A one-dimensional cluster A₄B with contact forces

The real line holds four bosons A of mass 2 and one particle B of mass 5. H = Σpᵢ²/2mᵢ + Σgᵢⱼδ(xᵢ − xⱼ) over ten pairs (ħ = 1), where g(AA) = −1 and g(AB) = −1. Is A₄B stable, and where is the bottom E of its spectrum?

Decimal bounds, including those on the margin of stability, are rounded outwards (lower ones down, upper ones up). Percentages come from the printed bounds.

A pair of reduced mass μ has the cusp exp(−κ|x|), with κ = −μg: κ(AA) = 1 × 1 = 1 and κ(AB) = 1 × 10/7 = 10/7. So A₂ is bound at −½ × 1 × 1 = −1/2 and AB is bound at −½ × 10/7 × 1 = −5/7.

Hall–Post: the internal kinetic energy is the sum of the pairs' relative ones with weights (mᵢ + mⱼ)/13, and each weight divides that pair's energy. That gives E ≥ −6 × (1/2)/(4/13) − 4 × (5/7)/(7/13) = −2951/196 ≥ −15.0562.

Barta: E is at least the least Hψ/ψ of any positive ψ. The product ψ of the ten cusps cancels every δ, and decays in each gap at the rate a = Σκ of the pairs spanning it. With vᵢ = −∂ᵢ ln ψ/mᵢ, the three orderings up to reflection have
ordering | a | v | Hψ/ψ = −Σ½mv² | probability
AAAAB | 31/7, 48/7, 51/7, 40/7 | −31/14, −17/14, −3/14, 11/14, 8/7 | −961/196 − 289/196 − 9/196 − 121/196 − 160/49 = −505/49 | 124/369
AAABA | 31/7, 48/7, 51/7, 31/7 | −31/14, −17/14, −3/14, 4/7, 31/14 | −961/196 − 289/196 − 9/196 − 40/49 − 961/196 = −85/7 | 160/369
AABAA | 31/7, 48/7, 48/7, 31/7 | −31/14, −17/14, 0, 17/14, 31/14 | −961/196 − 289/196 − 289/196 − 961/196 = −625/49 | 85/369
The least value, in AABAA, proves E ≥ −625/49 ≥ −12.7552. The probabilities go as 1/Πa, halved for AABAA with no separate mirror image, and averaging gives E ≤ −35/3 ≤ −11.6666.

The v need not be a gradient. Squaring ∂ᵢ + mᵢvᵢ proves E ≥ −max Σ½mv² whenever the separation speeds of two neighbours, before and after their exchange, add up to at least −2g: 2 for AA and 2 for AB. The optimum rounds to this, with v reversed and negated in mirror images.
ordering | v | Σ½mv²
AAAAB | −2.3, −1.3, −0.3, 0.7, 1.29 | 11.72025
AAABA | −2.22, −1.22, −0.22, 0.64, 2.05 | 11.6917
AABAA | −2.14, −1.14, 0, 1.14, 2.14 | 11.7584
In AAABA, for instance, AA has 2 × 1 = 2, AB has 0.86 + 1.14 = 2 with AABAA and BA has 1.41 + 0.59 = 2 with AAAAB. Hence E ≥ −11.7584.

For an upper bound, let the rate in a gap depend freely on the two groups that it separates: a = 4.4 for A–A₃B, 6.1 for B–A₄, 6.8 for A₂–A₂B and 7.4 for AB–A₃.
ordering | probability | v | Σ½mv² | contacts Σga
AAAAB | 0.3184 | −2.2, −1.2, −0.3, 0.65, 1.22 | 10.51 | −4.4 − 6.8 − 7.4 − 6.1 = −24.7
AAABA | 0.4414 | −2.2, −1.2, −0.3, 0.6, 2.2 | 12.11 | −4.4 − 6.8 − 7.4 − 4.4 = −23
AABAA | 0.2402 | −2.2, −1.2, 0, 1.2, 2.2 | 12.56 | −4.4 − 6.8 − 6.8 − 4.4 = −22.4
The unrounded entries give E ≤ −11.6874, and sums of 3, 8 and 24 such functions, with identical particles told apart and then symmetrized, give −11.6958, −11.7003 and −11.7021 (5.9 s).

Against E ≤ −11.7021, relative gaps are 29% for Hall–Post, 9.0% for Barta and 0.13% for the unrounded v, whose bound is −11.7170 (10 ms). Uncertified, the optimum's multipliers (and the trial state) give probability 0.455 (0.449) to AAABA, 0.291 (0.304) to AAAAB and 0.254 (0.247) to AABAA, while ⟨δ⟩ is 2.17 (2.16) for AA and 2.60 (2.61) for AB.

The same bound on the fragments gives thresholds of at least −6.0738 for A + A₃B, −5 for B + A₄, at least −3.0728 for A₂ + A₂B and −19/7 for AB + A₃. So A₄B is stable, by at least 5.6283, or about 48% of |E|.